A Delsarte–Yudin test of the axes through an eigenspace embedding of the Johnson graph J(10, 3) as a ground state of 1/r⁶ on ℝP³⁴

N = 120 undirected axes in ℝ³⁵ act as classical particles. Two at an angle θ have the distance r = sin θ. The energy E sums 1/r⁶ over all 7140 pairs, and E₀ is its minimum. The candidate is the axes through the vertices of the Johnson graph J(10, 3), which is distance-regular with intersection array {21, 12, 5; 1, 4, 9}, projected on the eigenspace 3 of its adjacency matrix and normalized.

Bounds are rounded outwards (lower ones down, upper ones up).

A vertex has 21, 63, 35 others at graph distances 1, 2, 3. The eigenvalue equation for the inner products t_i at distance i reads 21t₁ = 3, 1 + 8t₁ + 12t₂ = 3t₁, 4t₁ + 12t₂ + 5t₃ = 3t₂, so they are 1/7, −1/7, 1/7. Their squares sum to 24/7 over all vertices, which confirms the dimension 120/(24/7) = 35. For axes these inner products are squared.

With t = cos²θ, a pair has f(t) = 1/(1 − t)³. The zonal polynomials of ℝP³⁴ are P₁ = (35t − 1)/34, P₂ = (481t² − 74t + 1)/408, P₃ = (22919t³ − 7995t² + 585t − 5)/15504, … Decimals are calculated from unrounded values, and then rounded.
t | partners n | f | P₁ | P₂ | P₃
1/49 | 119 | 117649/110592 | −1/119 | −31/40817 | 9323/38000627
So E/N = ½ Σ n f = 14000231/221184. The candidate's structure factors S_k = 1 + Σ n P_k are S₁ = 0, S₂ = 312/343, S₃ = 328656/319333, so it's a 1-design. Any configuration's S_k are sums of squares, and for h = Σ c_k P_k,
2E/N = 120c₀ − h(1) + Σ n (f − h) + Σ_(k≥1) c_k S_k.
A bound needs h ≤ f and c₁, c₂, … ≥ 0.

Equality needs h to touch f at the candidate's value of t, tangentially. That takes degree 1, which the design's strength covers. At t = 1/49, f = 117649/110592 and f′ = 3.2579216, so the tangent is h = 1.0904064 + 3.1648381 P₁. The slack f − h = (2401/1769472)(t − 1/49)²(4737 − 6370t + 2401t²)/(1 − t)³ is nonnegative on [0, 1).

Hence E₀/N ≥ (120c₀ − h(1))/2 ≈ (120 × 1.0904064 − 117649/27648)/2. Both slack sums vanish exactly on the candidate, so it is a ground state, and 63.29676 ≤ E₀/N ≤ 63.29677. Newton's products have no negative coefficient on P₁, P₂, …, so the proof works for every f with nonnegative derivatives: the candidate is universally optimal in Cohn and Kumar's sense.